Casimir inequalities for a spin-1 Heisenberg strip with five sites and one triangle per cell

Each cell n ∈ ℤ has spins aₙ, bₙ, cₙ, dₙ and fₙ of length 1 (ħ = 1), and

H = Σₙ [2 (aₙ·bₙ + bₙ·cₙ + aₙ·cₙ + dₙ·fₙ) + cₙ·dₙ + fₙ·aₙ₊₁].

Bound the ground-state energy per cell, e, in exact rationals by adding angular momenta.

Bounds and percentage ranges are rounded outwards (lower ends down, upper ends up). The gap and percentages come from the printed bounds.

Averaged over n, let x = ⟨aₙ·bₙ + bₙ·cₙ⟩/2, y = ⟨aₙ·cₙ⟩, z = ⟨cₙ·dₙ + fₙ·aₙ₊₁⟩/2 and u = ⟨dₙ·fₙ⟩, so that e = 4x + 2y + 2z + 2u. A block here is two groups of spins, with one coupling inside each and one between them. The pairs in a group of total length A add up to [A(A + 1) − Σs(s + 1)]/2, and groups of lengths A ≥ B have a scalar product in [−B(A + 1), AB]. A block's lowest level, averaged over its images under the lattice's symmetries, is a linear inequality on the means, and a linear program combines these.

Single bonds give x ≥ −2, y ≥ −2, z ≥ −2 and u ≥ −2, so e ≥ −8 − 4 − 4 − 4 = −20.

Blocks of three spins:
- (a₁ + b₁ + c₁)² ≥ 0 puts its three pairs' sum at or above (0 − 3×2)/2, so 2x + y ≥ −3 (the last optimum had −6).
- d₁·(c₁ + f₁) ≥ −1×(2 + 1), so z + u ≥ −3 (was −4).
Then e = 2(2x + y) + 2(z + u) ≥ −6 − 6 = −12. An optimal point is x = −1, y = −1, z = −1, u = −2. Such blocks of four, five or six gain nothing in x, y, z and u alone.

All two-group blocks of up to six among seven consecutive spins (ordered a₁, b₁, c₁, d₁, f₁, a₂, …), with 18 unknowns, stay at −12.

From above, take products of blocks in which two groups at full length are coupled to their least total spin. The projection theorem gives the moments, and a bond between blocks has their product. Periods of 1 and 2 cells were searched.
- Single spins, repeated every cell: point a₁, d₁ up and b₁, c₁, f₁ down. Then x = (−1 + 1)/2 = 0, y = −1, z = −1 and u = −1, so e ≤ −6.
- Pairs, repeated every cell: couple b₁ with c₁ to a singlet, so that ⟨b₁·c₁⟩ = −2; likewise d₁ with f₁; point a₁ up. Then x = (0 − 2)/2 = −1, y = 0, z = 0 and u = −2, so e ≤ −8.
- Up to five spins, repeated every two cells: couple a₁ with b₁ to a singlet, so that ⟨a₁·b₁⟩ = −2; likewise b₂ with c₂; likewise d₂ with f₂; couple c₁ + f₁ (spin 2) with d₁ + a₂ (spin 2) to a singlet, so that, for example, ⟨c₁·d₁⟩ = −3/2. Then x = (−2×2 + 2×0)/4 = −1, y = 0, z = (−2×3/2 + 2×0)/4 = −3/4 and u = (−3/2 − 2)/2 = −7/4, so e ≤ −9.

Numerically, weighted clusters of 8 spins certify e ≥ −10.799 (0.1 s for the best cluster tried), and a matrix-product state of bond dimension 32 certifies e ≤ −10.736 (0.8 s). The gap between the rational bounds −12 and −9 is 3.00, about 28% of |e| ≈ 10.736. By the numerical bounds, the rational lower bound's own error is 40 to 43% of that gap.

The matrix-product state has x = −0.962, y = −0.872, z = −0.762 and u = −1.810 (uncertified). Its excess over −12 is the sum of each inequality's slack times its multiplier:

inequality | slack | multiplier | product
2x + y ≥ −3 | 0.204 | 2 | 0.408
z + u ≥ −3 | 0.428 | 2 | 0.856

These products, from the rounded means, add up to 1.264.

With coupling J on the x, y and u bonds, e = 2Jx + Jy + 2z + Ju. The inequalities above give:

J | optimal x, y, z, u | e ≥
0 to 2 | −1, −1, −2, −1 | −4 − 4J
2 to 4 | −1, −1, −1, −2 | −2 − 5J